Raising a lower bound for paired electrons, a few operators at a time: 8 electrons in 6 orbitals of the cation C1O[SH+]1 with its S–H6 bond stretched to 2.05 Å

The cation CH₃OS⁺ (SMILES C1O[SH+]1), with its S–H6 bond stretched from 1.39 to 2.05 Å. Bond lengths in Å: O–S 1.61. We keep 8 electrons in 6 localized RHF/6-31G orbitals, and freeze the other 24. Filled in the mean field: 1 = sp(O), 2 = σ(O–S), 3 = s(S), 4 = σ(S–H6). Empty: 5 = σ*(S–H6), 6 = σ*(O–S).

We keep only the states in which every orbital is empty or holds a pair (seniority zero), so that each orbital is a pseudospin. Let b_p remove the pair from orbital p, and n_p = b_p†b_p. Operators on different orbitals commute, b_p b_p = 0 and b_p b_p† = 1 − n_p. Then H = Σ ε_p n_p + Σ_(p<q) [V_pq n_p n_q + K_pq (b_p†b_q + b_q†b_p)], where ε is the energy of a pair, V the repulsion of two pairs and K the exchange integral. It is defined by these rounded values, in millihartree, and any others are zero.
ε1 = −7336, ε2 = −7930, ε3 = −6515, ε4 = −5663, ε5 = −4631, ε6 = −6162
V12 = 2160, V13 = 992, V14 = 939, V15 = 889, V16 = 1909, V23 = 1450, V24 = 1284, V25 = 1132, V26 = 1916, V34 = 1432, V35 = 1227, V36 = 1517, V45 = 1441, V46 = 1296, V56 = 1140
K12 = 52, K13 = 1, K15 = 4, K16 = 53, K23 = 26, K24 = 12, K25 = 8, K26 = 156, K34 = 47, K35 = 36, K36 = 56, K45 = 140, K46 = 16, K56 = 11

E₀ is the lowest energy of this H for 4 pairs. Leaving out states can only raise the energy, so a lower bound for this H is not one for the whole active space. ⟨H⟩ is linear in the moments, the expectation values of normal-ordered products. As H is real, we can take the state to be real, so that a product and its adjoint have the same moment. Minimizing ⟨H⟩ over all values of the moments that meet a chosen set of necessary conditions is a semidefinite program, and gives a lower bound (the moment or sum-of-squares hierarchy, or bootstrap).

The conditions that we impose are:
- Products of occupations have the moments of some probability distribution over determinants with 4 pairs. Any other moment has the box bounds ±0.5.
- The square O†O has ⟨O†O⟩ ≥ 0 for every real combination O of the operators in a chosen basis, so that their moment matrix ⟨A†B⟩ is positive semidefinite. The basis can hold products of b, b† and n on up to two orbitals. The matrix has a block for each change in the number of pairs: b (with nb), b† (with nb†), b†b (with 1, n and nn), bb and b†b†. A moment enters the program when it first appears in H or in a condition, so a larger basis can bring new unknowns. So we test a candidate on the known part of its matrix, leaving out the operators whose products with it are new moments.

This H is small enough to diagonalize, so we do that first. To make a trial state, we take the main kets of the exact lowest state, and optimize and round their amplitudes. This trial state, which we don't normalize, gives an upper bound. Its kets list the orbitals that hold a pair.
ψ = 100|1 2 3 4⟩ − 21|1 2 3 5⟩ − 10|1 3 4 6⟩ − 3|1 2 4 6⟩ − 3|2 3 4 6⟩ − 2|1 2 4 5⟩ + 2|1 3 5 6⟩
Its energy is U ≈ −19235.172, and its correlation energy, counted from its first ket, is 48. The orbitals hold 2.00, 1.98, 2.00, 1.92, 0.08 and 0.02 electrons. By the gap we mean U minus the lower bound, and by a gain or loss a rise or fall of the lower bound. We also use E₀ to judge our progress and decide when to stop.

We start with an empty basis. The bound is then −19805.

At each step we look for single operators or small groups that would rule out the current minimizer, and shortlist them, mainly by cheap estimates that use ψ. We try each candidate by solving again, and keep the one that raises the bound most per operator. Those that we show or work through are picked afterwards: the winner, and a sample that favours large gains and violations. Choices are made before rounding, and ties or very near ties are broken arbitrarily. Gains, losses and computed bounds follow from the rounded gaps, so a very small gain or loss shows as zero. Moments, matrix entries, weights and other diagnostics are each rounded from unrounded values, so they can disagree in the last digits, or show as zero when small. Numbers are computed in floating point unless they are called proved. Proved bounds are rounded outwards, and the windows between them come from the printed numbers, as do percentages. By the minimizer we mean the optimal moments, taken near their analytic centre if they aren't unique.

The dual solution is a certificate: it writes ⟨H⟩ as the bound plus nonnegative terms, such as weighted squares. A term's slack is its value in ψ, so the slacks add up to the gap and show where the bound, or ψ, falls short. In a tight certificate, an operator's square can therefore have a large weight only if the operator nearly annihilates ψ. A certificate's split into squares isn't unique, so squares that we quote in different places can come from different splits. In tables, O combines the new operators, and perhaps some already in the basis, so that its square has a negative average at the minimizer.

Step 1. The gap is 570. We try 13 candidates, and show 9.
Terms with most slack, taking at most one from each block: 312(0.5 + ⟨b2†b6⟩) has 125; 280(0.5 + ⟨b4†b5⟩) has 84; 112(0.5 + ⟨b3†b6⟩) has 53.
The off-diagonal moments that lower the minimizer's energy most, relative to ψ, are ⟨b2†b6⟩ = −0.5 (−0.10 in ψ; coefficient 312 in ⟨H⟩, counting every term with this moment), ⟨b4†b5⟩ = −0.5 (−0.20 in ψ; coefficient 280 in ⟨H⟩) and ⟨b3†b6⟩ = −0.5 (−0.03 in ψ; coefficient 112 in ⟨H⟩).
add | O | ⟨O†O⟩ | in ψ | gain
n2, b2†b6 | b2†b6 + 0.4 n2 | −0.24 | 0.089 | 141
1, b2†b6 | b2†b6 + 0.4 | −0.24 | 0.091 | 141
b2, b6 | b6 + 0.4 b2 | −0.24 | 0.091 | 136
b1†, n1b3† | b1† + n1b3† | −1.0 | <0.01 | 1
b2†, b3†, b4† | b2† + b3† + b4† | −3.0 | 0.07 | 85
b2†, n2b6† | b2† + 0.4 n2b6† | −0.24 | 0.089 | 141
b3†, b4†, b5† | b3† + b4† + 0.6 b5† | −1.8 | 0.13 | 193
n1b3†, n3b1† | n1b3† + n3b1† | −1.0 | <0.01 | 1
n2b6†, n6b2† | n6b2† + 0.4 n2b6† | −0.24 | 0.089 | 141
We keep n2 and b2†b6. To see why b2†b6 and n2 go together, note that b2†b6|1 3 4 6⟩ = n2|1 2 3 4⟩. These kets have amplitudes −10 and 100 in ψ, so they cancel in b2†b6 + 0.1 n2. Its square averages to 0.00002 in ψ, against 0.010 for b2†b6 alone. The new certificate has n2 in the square of b2†b6 + 0.1 n2, with weight 1611, and its cross terms with n2 supply all of the coefficient 312 of ⟨b2†b6⟩ in ⟨H⟩.

Step 2. The gap is 429. We try 13 candidates, and show 8.
The minimizer has ⟨b4†b5⟩ = −0.5 (−0.20 in ψ; coefficient 280 in ⟨H⟩), ⟨n4⟩ = 1 and ⟨n5⟩ = 0. For O = b4† + 0.4 b5†,
⟨O†O⟩ = [1 − ⟨n4⟩] + 0.16[1 − ⟨n5⟩] + 0.8⟨b4†b5⟩ = 0.00 + 0.16 − 0.40 = −0.24, against 0.035 in ψ.
Adding b4† and b5† would constrain ⟨b4†b5⟩, whose box-bound term has slack 84. They gain 110.
Other candidates:
add | O | ⟨O†O⟩ | in ψ | gain
b2†b3 | b2†b3 + 0.4 n2 | −0.23 | 0.17 | 22
n4, b4†b5 | b4†b5 + 0.4 n4 | −0.24 | 0.035 | 110
b4, b5 | b5 + 0.4 b4 | −0.24 | 0.035 | 110
b2†, b3†, b4† | b2† + b3† + b4† | −3.0 | 0.07 | 85
b3†, b4†, b5† | b3† + b4† + 0.6 b5† | −1.8 | 0.13 | 193
b4†, n4b5† | b4† + 0.4 n4b5† | −0.24 | 0.035 | 110
b5†, n5b4† | n5b4† + 0.4 b5† | −0.24 | 0.035 | 110
We keep b3†, b4† and b5†. Note that b4†|1 2 3 5⟩ = b5†|1 2 3 4⟩. These kets have amplitudes −21 and 100 in ψ, so they cancel in b4† + 0.21 b5†. Its square averages to 0.00008 in ψ, against 0.042 for b4† alone. The new certificate has b5† in the square of b4† + 0.26 b3† + 0.22 b5†, with weight 645, and its cross terms with b5† supply all of the coefficient 280 of ⟨b4†b5⟩ in ⟨H⟩.

Step 3. The gap is 236.3. We try 21 candidates, and show 7.
Slack in each block or other part of the certificate, leaving out any that rounds to zero: box bounds 233, determinants 2, b† 1.
Terms with most slack: 112(0.5 + ⟨b3†b6⟩) has 53; 104(0.5 + ⟨b1†b2⟩) has 52; 106(0.5 + ⟨b1†b6⟩) has 50.
Off the diagonal, the energy is lowered most by ⟨b3†b6⟩ = −0.5 (−0.03 in ψ; coefficient 112 in ⟨H⟩), ⟨b1†b2⟩ = −0.5 (0.00 in ψ; coefficient 104 in ⟨H⟩), ⟨b1†b6⟩ = −0.5 (−0.03 in ψ; coefficient 106 in ⟨H⟩) and ⟨b2†b3⟩ = −0.5 (0.00 in ψ; coefficient 52 in ⟨H⟩).
The minimizer has ⟨b5†b6⟩ = −0.5 (0.00 in ψ; coefficient 22 in ⟨H⟩), ⟨n5⟩ = 0.04 and ⟨n5n6⟩ = 0.01. For O = n5b6† + 0.4 b5†,
⟨O†O⟩ = [⟨n5⟩ − ⟨n5n6⟩] + 0.16[1 − ⟨n5⟩] + 0.8⟨b5†b6⟩ = 0.03 + 0.15 − 0.40 = −0.22, against 0.20 in ψ.
Adding n5b6† would bring in the new moments ⟨n5b3†b6⟩ and ⟨n5b4†b6⟩, and constrain ⟨b5†b6⟩, whose box-bound term has slack 11. It gains 6.4.
Other candidates:
add | O | ⟨O†O⟩ | in ψ | gain
1, b1†b2 | b1†b2 − 0.5 n2 + 0.8 | −0.70 | 0.10 | 51.9
b1, b2, b6 | b6 + 0.5 b1 + 0.3 b2 | −0.36 | 0.26 | 53.6
b1†, b2†, b6† | b1† + b3† + 0.9 b2† + 0.5 b6† | −3.6 | 0.12 | 229.3
b2† | b2† + b3† | −1.0 | 0.02 | 45.0
b6† | b3† + 0.9 b4† + 0.7 b6† | −0.80 | 0.49 | 73.9
n3b2† | b3† + n3b2† | −1.0 | 0.02 | 25.9
We keep b1†, b2† and b6†. Note that b2†|1 3 4 6⟩ = b6†|1 2 3 4⟩. These kets have amplitudes −10 and 100 in ψ, so they cancel in b2† + 0.1 b6†. Its square averages to less than 0.00001 in ψ, against 0.010 for b2† alone. The new certificate has b6† in the square of b2† + 0.36 b3† + 0.34 b1† + 0.12 b6† + …, with weight 1296, and its cross terms with b6† supply all of the coefficient 112 of ⟨b3†b6⟩ in ⟨H⟩.

Step 4. The gap is 7.00. We try 12 candidates, and show 7.
Slack by part: box bounds 6.0, determinants 0.4, b† 0.6.
(a) The minimizer has ⟨b5†b6⟩ = −0.5 (0.00 in ψ; coefficient 22 in ⟨H⟩), ⟨n5⟩ = 0.04, ⟨n6⟩ = 0.01 and ⟨n5n6⟩ = 0.01. For O = n5 + b5†b6,
⟨O†O⟩ = ⟨n5⟩ + [⟨n6⟩ − ⟨n5n6⟩] + 2⟨b5†b6⟩ = 0.04 + 0.00 − 1.00 = −0.96, against 0.05 in ψ.
Adding n5 and b5†b6 would bring in the new moments ⟨n2b5†b6⟩, ⟨n5b2†b6⟩ and ⟨n6b2†b5⟩, and constrain ⟨b5†b6⟩, whose box-bound term has slack 6.0. They gain 5.80, though neither helps alone.
(b) For O = b6†b5 + n6,
⟨O†O⟩ = [⟨n5⟩ − ⟨n5n6⟩] + ⟨n6⟩ + 2⟨b5†b6⟩ = 0.03 + 0.01 − 1.00 = −0.96, against 0.05 in ψ.
Adding b6†b5 and n6 would bring in the new moment ⟨n2b5†b6⟩, and constrain ⟨b5†b6⟩, whose box-bound term has slack 6.0. They gain 5.77, though neither helps alone.
Gains from other candidates: the constant, n5 and b5†b6 → 5.80; the constant, b6†b5 and n6 → 5.77; b5 and b6 → 5.74; n5b6† and n6b5† → 5.80; n6b5† → 4.92.
We keep n6b5†. The new certificate has n6b5† in the square of n6b5† + 0.1 b6†, with weight 61, and its cross terms with n6b5† supply 12 of the coefficient 22 of ⟨b5†b6⟩ in ⟨H⟩.

Step 5. The gap is 2.083. We try 14 candidates, and show 6.
Slack by part: determinants 0.25, b† 1.83.
Terms with most slack: the square of b4† + 0.82 b3† + 0.7 n6b5† + 0.26 b1† + … with weight 101 has 1.6.
The minimizer has ⟨b5†b6⟩ = −0.097 (0.00 in ψ; coefficient 22 in ⟨H⟩), ⟨n4⟩ = 0.96, ⟨n5⟩ = 0.04, ⟨n6⟩ = 0.01, ⟨n4n6⟩ = 0.01, ⟨n5n6⟩ = 0.00, ⟨b4†b5⟩ = −0.20, ⟨b4†b6⟩ = 0.00 and ⟨n6b4†b5⟩ = 0.00. For O = b6†b5 + n6 + 0.2 b6†b4,
⟨O†O⟩ = [⟨n5⟩ − ⟨n5n6⟩] + ⟨n6⟩ + 0.04[⟨n4⟩ − ⟨n4n6⟩] + 2⟨b5†b6⟩ + 0.4[⟨b4†b5⟩ − ⟨n6b4†b5⟩] + 0.4⟨b4†b6⟩ = 0.040 + 0.010 + 0.038 − 0.194 − 0.080 + 0.000 = −0.186, against 0.013 in ψ.
Adding b6†b4, b6†b5 and n6 would bring in the new moments ⟨n2b4†b6⟩ and ⟨n2b5†b6⟩. They gain 1.132, though none of them helps alone.
Other candidates:
add | O | ⟨O†O⟩ | in ψ | gain
n5, b5†b6 | b5†b6 + 0.8 n5 | −0.12 | 0.039 | 0.883
n6b2, n6b5 | n6b2 − n6b5 | −0.017 | 0.0021 | 0.709
n2b5† | n6b5† − 0.7 b2† − 0.6 b5† + 0.6 n2b5† | −0.0072 | 0.0080 | 0.882
n5b6† | n6b5† + 0.8 n5b6† | −0.12 | 0.039 | 0.887
b2b6, b5b6 | b2b6 − b5b6 | −0.017 | 0.0021 | 0.709
We keep n5b6†. The new certificate has n5b6† in the square of n6b5† + 0.44 n5b6†, with weight 14, and its cross terms with n5b6† supply 12 of the coefficient 22 of ⟨b5†b6⟩ in ⟨H⟩.

Step 6. The gap is 1.196. We try 19 candidates.
Slack by part: determinants 0.33, b† 0.87.
Off the diagonal, the energy is lowered most by ⟨b3†b6⟩ = −0.035 (−0.028 in ψ; coefficient 112 in ⟨H⟩), ⟨b4†b5⟩ = −0.2031 (−0.2006 in ψ; coefficient 280 in ⟨H⟩) and ⟨b4†b6⟩ = −0.016 (0.000 in ψ; coefficient 32 in ⟨H⟩).
As a check, we then solve for each operator not yet in block b†, with these gains: n1b2† → 0.000; n2b1† → 0.000; n1b3† → 0.070; n3b1† → 0.089; n1b4† → 0.000; n4b1† → 0.000; n1b5† → 0.000; n5b1† → 0.161; n1b6† → 0.000; n6b1† → 0.003; n2b3† → 0.015; n3b2† → 0.000; n2b4† → 0.000; n4b2† → 0.000; n2b5† → 0.187; n5b2† → 0.008; n2b6† → 0.000; n6b2† → 0.003; n3b4† → 0.000; n4b3† → 0.000; n3b5† → 0.000; n5b3† → 0.224; n3b6† → 0.000; n6b3† → 0.012; n4b5† → 0.000; n5b4† → 0.113; n4b6† → 0.117; n6b4† → 0.007.
The best of these is also the best of our candidates. We keep n5b3†.

If a square averages to −v at the minimizer, forcing it up to zero should raise the bound by about kv²/2, where k is its stiffness. A new operator often gains more than that, since it allows other squares too. One extra solve gives the stiffness of every square: 1/k = gᵀ(∇²Φ)⁻¹g, where g is the gradient of that average with respect to the independent moments, and Φ = −μ Σ log det is the interior-point solver's barrier, summed over the blocks and scalar inequalities, at the central path's point with μ = gap/200. These estimates can be a poor guide, so we leave them out at steps where box bounds account for much of the gap, and out of a step's table, or its set of worked examples, if that has an estimate far above the gap.

Step 7. The gap is 0.972. We try 18 candidates, and show 7.
Terms with most slack: the square of b4† + 0.58 n5b3† + 0.47 b1† + 0.25 b3† + … with weight 282 has 0.46.
The minimizer has ⟨n5⟩ = 0.0441 (0.0425 in ψ). For A = b1†b5† and B = b3†b5†,
⟨A†A⟩ = 1 − ⟨n1⟩ − ⟨n5⟩ + ⟨n1n5⟩ = 0
⟨A†B⟩ = ⟨b1†b3⟩ − ⟨n5b1†b3⟩ = 0.00086, ⟨B†B⟩ = 1 − ⟨n3⟩ − ⟨n5⟩ + ⟨n3n5⟩ = 0.0010
So O = A − 0.6B has ⟨O†O⟩ = −0.00067, against 0.00014 in ψ.
Adding b1†b5† and b3†b5† would give the enlarged matrix the lowest eigenvalue −0.00049, whose eigenvector's square has stiffness 2100000, which suggests a gain of 0.25. They gain 0.103.
Other candidates:
add | lowest eigenvector of the enlarged matrix | eigenvalue −v | eigenvector's square in ψ | k | kv²/2 | gain
b5†b4, n5, b5†b6 | 0.8 n5 + 0.6 b5†b6 + 0.2 b5†b4 | −0.020 | 0.0055 | 11000 | 2.2 | 0.250
b6†b4, b6†b5, n6 | 0.8 b6†b5 + 0.6 n6 + 0.2 b6†b4 | −0.019 | 0.0054 | 13000 | 2.3 | 0.268
b4, b5, b6 | 0.8 b5 + 0.6 b6 + 0.2 b4 | −0.018 | 0.0055 | 9000 | 1.5 | 0.229
n5b4† | 0.8 b4† − 0.5 n5b4† + 0.07 b5† + … | −0.00024 | 0.00030 | 2200000 | 0.063 | 0.117
n4b6† | 0.6 n5b6† − 0.6 b6† + 0.6 n4b6† − 0.05 b4† | −0.00010 | 0.00022 | 7500000 | 0.038 | 0.138
n6b4† | 0.8 n6b4† + 0.5 b4† + 0.1 b5† − 0.07 n5b6† + … | −0.00051 | 0.0010 | 11000 | 0.001 | 0.003
We keep n4b6†. Note that n4b6†|1 2 3 4⟩ = b6†|1 2 3 4⟩. So this ket of ψ is annihilated by n4b6† − b6†. Its square averages to 0.042 in ψ, against 0.95 for n4b6† alone. The new certificate has n4b6† in the square of b6† − n5b6† − 0.99 n4b6† + 0.31 b4† + …, with weight 83.

Step 8. The gap is 0.834. We try 19 candidates, and show 9.
(a) The minimizer has ⟨n5⟩ = 0.0440 (0.0425 in ψ) and ⟨b4†b6⟩ = −0.019 (0.000 in ψ; coefficient 32 in ⟨H⟩). For A = b4†, B = n5b4† and C = n4b6†,
⟨A†A⟩ = 1 − ⟨n4⟩ = 0.04362
⟨A†B⟩ = ⟨n5⟩ − ⟨n4n5⟩ = 0.04362, ⟨B†B⟩ = ⟨n5⟩ − ⟨n4n5⟩ = 0.04362
⟨A†C⟩ = ⟨b4†b6⟩ = −0.019, ⟨B†C⟩ = ⟨n5b4†b6⟩ = 0, ⟨C†C⟩ = ⟨n4⟩ − ⟨n4n6⟩ = 0.95
So O = A − B + 0.02C has ⟨O†O⟩ = −0.00038, against 0.00038 in ψ.
Adding n5b4† would bring in the new moments ⟨n5b1†b4⟩ and ⟨n5b2†b4⟩, and give eigenvalue −0.00024 and stiffness 2200000, so we expect 0.063. It gains 0.119.
(b) The minimizer has ⟨n5n6⟩ = 0.008 (0.000 in ψ). For A = n6b1†, B = n5b1† and C = b6†,
⟨A†A⟩ = ⟨n6⟩ − ⟨n1n6⟩ = 0.00077
⟨A†B⟩ = ⟨n5n6⟩ − ⟨n1n5n6⟩ = 0.00077, ⟨B†B⟩ = ⟨n5⟩ − ⟨n1n5⟩ = 0.0008
⟨A†C⟩ = ⟨b1†b6⟩ = −0.027, ⟨B†C⟩ = ⟨n5b1†b6⟩ = −0.001, ⟨C†C⟩ = 1 − ⟨n6⟩ = 0.99
So O = A − 0.6B + 0.03C has ⟨O†O⟩ = −0.00056, against 0.000038 in ψ.
Adding n5b1† and n6b1† would bring in 7 new moments, and give eigenvalue −0.00073 and stiffness 870000, so we expect 0.23. They gain 0.111, and separately they gain 0.109 and 0.002.
Gains from other candidates: b6†b4, b6†b5 and n6 → 0.147; n3b1† → 0.039; n5b1† → 0.109; n4b2† → 0.007; b1†b5† and b3†b5† → 0.109; b1†b5† and b5†b6† → 0.109; b4†b5†, b4†b6† and b5†b6† → 0.273.
We keep n5b4†.

Step 9. The gap is 0.715. We try 19 candidates, and show 9.
Slack by part: determinants 0.12, b† 0.60.
(a) The minimizer has ⟨n5⟩ = 0.0437 (0.0425 in ψ). For A = b1†, B = n5b1† and C = b6†,
⟨A†A⟩ = 1 − ⟨n1⟩ = 0.00077
⟨A†B⟩ = ⟨n5⟩ − ⟨n1n5⟩ = 0.00077, ⟨B†B⟩ = ⟨n5⟩ − ⟨n1n5⟩ = 0.0008
⟨A†C⟩ = ⟨b1†b6⟩ = −0.027, ⟨B†C⟩ = ⟨n5b1†b6⟩ = −0.001, ⟨C†C⟩ = 1 − ⟨n6⟩ = 0.99
So O = A − 0.6B + 0.03C has ⟨O†O⟩ = −0.00056, against 0.000038 in ψ.
Adding n5b1† would bring in the new moments ⟨n5b1†b2⟩ and ⟨n4n5b1†b6⟩, and give eigenvalue −0.00046 and stiffness 2300000, so we expect 0.24. It gains 0.108.
(b) The minimizer has ⟨b5†b6⟩ = −0.010 (0.001 in ψ; coefficient 22 in ⟨H⟩), ⟨n5n6⟩ = 0.008 (0.000 in ψ), ⟨n4⟩ = 0.96, ⟨n5⟩ = 0.044, ⟨n6⟩ = 0.011, ⟨n4n6⟩ = 0.00, ⟨b4†b5⟩ = −0.203, ⟨b4†b6⟩ = −0.011 and ⟨n6b4†b5⟩ = 0. For O = b6†b5 + 0.5 n6 + 0.2 b6†b4,
⟨O†O⟩ = [⟨n5⟩ − ⟨n5n6⟩] + 0.25⟨n6⟩ + 0.04[⟨n4⟩ − ⟨n4n6⟩] + ⟨b5†b6⟩ + 0.4[⟨b4†b5⟩ − ⟨n6b4†b5⟩] + 0.2⟨b4†b6⟩ = 0.0360 + 0.0028 + 0.0384 − 0.0100 − 0.0812 − 0.0022 = −0.0162, against 0.0039 in ψ.
Adding b6†b4, b6†b5 and n6 would bring in the new moments ⟨n2b4†b6⟩ and ⟨n2b5†b6⟩, and give eigenvalue −0.013 and stiffness 1400, so we expect 0.12. They gain 0.128, though none of them helps alone.
(c) For A = n3b1† and B = b3†,
⟨A†A⟩ = ⟨n3⟩ − ⟨n1n3⟩ = 0.00037
⟨A†B⟩ = ⟨b1†b3⟩ = 0.00094, ⟨B†B⟩ = 1 − ⟨n3⟩ = 0.00142
So O = A − 0.6B has ⟨O†O⟩ = −0.00025, against 0.00027 in ψ.
Adding n3b1† would bring in 8 new moments, and give eigenvalue −0.00027 and stiffness 1100000, so we expect 0.040. It gains 0.039.
Gains from other candidates: n5b1† and n6b1† → 0.111; n4b2† → 0.007; n5b2† → 0.007; n6b3† → 0.046; n6b4† → 0.008; b1†b5† and b3†b5† → 0.108.
We keep n5b1†. The new certificate has n5b1† in the square of n5b1† − 0.53 b1† + 0.03 n5b6† + 0.001 b5† + …, with weight 3440, and its cross terms with n5b1† supply 7.5 of the coefficient 8 of ⟨b1†b5⟩ in ⟨H⟩.

Step 10. The gap is 0.607. We try 20 candidates, and show 8.
Terms with most slack: the square of n5b4† + 0.94 n5b3† + 0.74 n5b1† + 0.27 b2† + … with weight 443 has 0.31.
(a) The minimizer has ⟨n4n6⟩ = 0.0031 (0.011 in ψ), ⟨n4⟩ = 0.9566, ⟨n5⟩ = 0.04, ⟨n6⟩ = 0.0108, ⟨b4†b5⟩ = −0.203 and ⟨n6b4†b5⟩ = 0. For O = b4† − 0.6 n6b4† + 0.2 b5†,
⟨O†O⟩ = [1 − ⟨n4⟩] + 0.36[⟨n6⟩ − ⟨n4n6⟩] + 0.04[1 − ⟨n5⟩] − 1.2[⟨n6⟩ − ⟨n4n6⟩] + 0.4⟨b4†b5⟩ − 0.24⟨n6b4†b5⟩ = 0.0434 + 0.0028 + 0.0384 − 0.0092 − 0.0812 + 0.0000 = −0.0058, against 0.00030 in ψ.
Adding n6b4† would bring in 5 new moments, and give eigenvalue −0.0071 and stiffness 580, so we expect 0.015. It gains 0.005. The new minimizer satisfies this square mainly by moving ⟨n4n6⟩ from 0.0031 to 0.0104.
(b) The minimizer has ⟨n5n6⟩ = 0.0079 (0.000 in ψ), ⟨b5†b6⟩ = −0.0102 (0.001 in ψ; coefficient 22 in ⟨H⟩), ⟨n5⟩ = 0.0436, ⟨n4n5⟩ = 0.0003, ⟨n4n5n6⟩ = 0.0003 and ⟨n4b5†b6⟩ = 0. For O = b5† − n4b5† + n6b5† + 0.5 n5b6†,
⟨O†O⟩ = [1 − ⟨n5⟩] + [⟨n4⟩ − ⟨n4n5⟩] + [⟨n6⟩ − ⟨n5n6⟩] + 0.25[⟨n5⟩ − ⟨n5n6⟩] − 2[⟨n4⟩ − ⟨n4n5⟩] + 2[⟨n6⟩ − ⟨n5n6⟩] + 2⟨b5†b6⟩ − 2[⟨n4n6⟩ − ⟨n4n5n6⟩] − ⟨n4b5†b6⟩ = 1.9245 (diagonal) − 1.9328 (cross terms) = −0.0083, against 0.022 in ψ.
Adding n4b5† would bring in the new moments ⟨n4b1†b5⟩, ⟨n4b2†b5⟩ and ⟨n4b3†b5⟩, and give eigenvalue −0.0026 and stiffness 3300, so we expect 0.011. It gains 0.055.
Gains from other candidates: b5†b4, n5 and b5†b6 → 0.112; b6†b4, b6†b5 and n6 → 0.116; n4b2† → 0.005; n5b2† → 0.005; n6b3† → 0.009; b4†b5†, b4†b6† and b5†b6† → 0.153.
We keep n4b5†. Note that n4b5†|1 2 3 4⟩ = b5†|1 2 3 4⟩. So this ket of ψ is annihilated by n4b5† − b5†. Its square averages to 0 in ψ, against 1.0 for n4b5† alone. The new certificate has n4b5† in the square of n4b5† + 0.83 n5b4† − 0.82 b5† − 0.1 b6† + …, with weight 168, and its cross terms with n4b5† supply all of the coefficient 280 of ⟨b4†b5⟩ in ⟨H⟩.

With 15 operators added, the bound is −19235.724 and the gap is 0.552. We stop here, because little is left to gain in this way.

Gains from completing one block: b†b → 0.155; b → 0.155; b† → 0.055; bb → 0.022; b†b† → 0.122.
Putting every allowed operator into the basis would leave a gap of 0.397.

For a proof in whole numbers, we take the conditions that we chose, and leave out operators or split blocks wherever that loses little. We then search for whole numbers near their sum-of-squares certificate for 10⟨H⟩, by lattice reduction and simulated annealing. Each Gram matrix Z below is given by its lower triangle. It is positive semidefinite, since in Gaussian elimination every pivot is positive, and so Σ Z_AB ⟨A†B⟩ ≥ 0.

n5b1†: 33594
n5b3†: 2 30425
b1†: −18381 0 18245
n5b4†: −9 934 5 17320
b3†: −2 −16331 10 −464 16140
b2†: 0 0 520 0 260 16117
b4†: 4 −470 0 −10816 470 120 10850
n4b5†: 1 2 −1 1401 −2 0 19 1694
b5†: 36 358 4 −9 2 80 −11 −1392 1395
b6†: −483 −540 530 −281 560 1560 160 −180 159 634
n5b6†: 964 1076 −481 296 −536 0 −149 87 −44 −475 512
n4b6†: 0 0 0 134 0 0 0 180 −151 −451 443 451
n6b5†: 0 0 0 0 0 0 0 101 −101 −64 59 64 16
Pivots: 33594, 30425, 8188, 17291, 7374, 16075, 4087, 1385, 0.11, 430, 3.0, 0.03, 1.4

Subtract the averages of all these from 10⟨H⟩. For example, these coefficients of 10⟨H⟩ split as follows:
⟨b1†b2⟩: 1040 = 1040 (b†)
⟨b1†b3⟩: 20 = 20 (b†)
⟨b1†b6⟩: 1060 = 1060 (b†)
⟨b2†b3⟩: 520 = 520 (b†)
⟨b2†b6⟩: 3120 = 3120 (b†)
⟨b3†b4⟩: 940 = 940 (b†)
⟨b3†b5⟩: 720 = 720 (b†)
⟨b3†b6⟩: 1120 = 1120 (b†)
⟨b4†b5⟩: 2800 = 2800 (b†)
⟨b5†b6⟩: 220 = 220 (b†)
The part of the remainder that has only occupations is −63381 − 55115⟨n1⟩ − 63183⟨n2⟩ − 49010⟨n3⟩ − 44239⟨n4⟩ − 34760⟨n5⟩ − 60800⟨n6⟩ + 21600⟨n1n2⟩ + 9920⟨n1n3⟩ + 9390⟨n1n4⟩ + 5722⟨n1n5⟩ + 19090⟨n1n6⟩ + 14500⟨n2n3⟩ + 12840⟨n2n4⟩ + 11320⟨n2n5⟩ + 19160⟨n2n6⟩ + 14320⟨n3n4⟩ + 10033⟨n3n5⟩ + 15170⟨n3n6⟩ + 8122⟨n4n5⟩ + 12307⟨n4n6⟩ + 10776⟨n5n6⟩ + 1088⟨n4n5n6⟩.
Its lowest values on determinants are −192358 on n1n2n3n4, −192355 on n1n3n5n6, −192354 on n1n2n3n5, −192348 on n1n3n4n6, −192331 on n1n2n4n6 and −192316 on n2n3n4n6.
Every other moment cancels.
So E₀ ≥ −192358/10. The computed bound was −19235.724, so this shorter proof gives up 0.076.

With the trial state, we have proved −19235.800 ≤ E₀ ≤ −19235.172, a window of 0.628, or 1.3% of ψ's correlation energy. Our earlier diagonalization gave E₀ ≈ −19235.570, so the lower bound is off by 0.230 and the upper by 0.398.